A one-dimensional complex ABC with contact forces

The real line holds one particle A of mass 1 and charge −1, one particle B of mass 3 and charge −1 and one particle C of mass 1 and charge 3. H = Σpᵢ²/2mᵢ + Σgᵢⱼδ(xᵢ − xⱼ) over three pairs (ħ = 1), with the charges' products g(AB) = 1, g(AC) = −3 and g(BC) = −3. Is ABC stable, and where is the bottom E of its spectrum?

Decimal bounds, including those on the margin of stability, are rounded outwards (lower ones down, upper ones up). Percentages come from the printed bounds.

A pair of reduced mass μ has the cusp exp(−κ|x|), with κ = −μg: κ(AB) = −1 × 3/4 = −3/4, κ(AC) = 3 × 1/2 = 3/2 and κ(BC) = 3 × 3/4 = 9/4. So AC is bound at −½ × 3/2 × 3 = −9/4 and BC is bound at −½ × 9/4 × 3 = −27/8.

Hall–Post: the internal kinetic energy is the sum of the pairs' relative ones with weights (mᵢ + mⱼ)/5, and each weight divides that pair's energy. Dropping the AB repulsion leaves E ≥ −(9/4)/(2/5) − (27/8)/(4/5) = −315/32 ≥ −9.8438.

Barta: E is at least the least Hψ/ψ of any positive ψ. The product ψ of the three cusps cancels every δ, and decays in each gap at the rate a = Σκ of the pairs spanning it. With vᵢ = −∂ᵢ ln ψ/mᵢ, the three orderings up to reflection have
ordering | a | v | Hψ/ψ = −Σ½mv² | probability
ABC | 3/4, 15/4 | −3/4, −1, 15/4 | −9/32 − 3/2 − 225/32 = −141/16 | 1/4
ACB | 3/4, 3/2 | −3/4, −3/4, 1/2 | −9/32 − 9/32 − 3/8 = −15/16 | 5/8
BAC | 3/2, 15/4 | −1/2, −9/4, 15/4 | −3/8 − 81/32 − 225/32 = −159/16 | 1/8
The least value, in BAC, proves E ≥ −159/16 = −9.9375. The probabilities go as 1/Πa, and averaging gives E ≤ −129/32 ≤ −4.0312.

The v need not be a gradient. Squaring ∂ᵢ + mᵢvᵢ proves E ≥ −max Σ½mv² whenever the separation speeds of two neighbours, before and after their exchange, add up to at least −2g: −2 for AB, 6 for AC and 6 for BC. The optimum rounds to this, with v reversed and negated in mirror images.
ordering | v | Σ½mv²
ABC | −0.54, −0.81, 2.97 | 5.5404
ACB | −2.44, −1.06, 1.16 | 5.557
BAC | −0.23, −1.96, 2.66 | 5.53795
In ABC, for instance, AB has −0.27 − 1.73 = −2 with BAC and BC has 3.78 + 2.22 = 6 with ACB. Hence E ≥ −5.557.

For an upper bound, let the rate in a gap depend freely on the two groups that it separates: a = 1.4 for A–BC, 2.3 for B–AC and 3.3 for C–AB.
ordering | probability | v | Σ½mv² | contacts Σga
ABC | 0.3286 | −1.4, −19/30, 3.3 | 7.027 | 1.4 − 9.9 = −8.5
ACB | 0.4714 | −1.4, −0.9, 23/30 | 2.267 | −4.2 − 6.9 = −11.1
BAC | 0.2000 | −23/30, −1, 3.3 | 6.827 | 2.3 − 9.9 = −7.6
The unrounded entries give E ≤ −4.8030, and sums of 3, 8 and 24 such functions give −4.9115, −4.9913 and −5.0031 (0.65 s).

Against E ≤ −5.0031, relative gaps are 97% for Hall–Post, 99% for Barta and 11% for the unrounded v, whose bound is −5.5451 (8 ms). Dropping the AB repulsion lowers that to −6.262. Uncertified, the optimum's multipliers (and the trial state) give probability 0.324 (0.427) to ACB, 0.380 (0.356) to ABC and 0.296 (0.217) to BAC, while ⟨δ⟩ is 0.41 (0.82) for AB, 1.58 (1.40) for AC and 2.26 (2.20) for BC.

Thresholds are −27/8 for A + BC, −9/4 for B + AC and 0 for C + AB. So ABC is stable, by at least 1.6281 and at most 2.1701, against A + BC.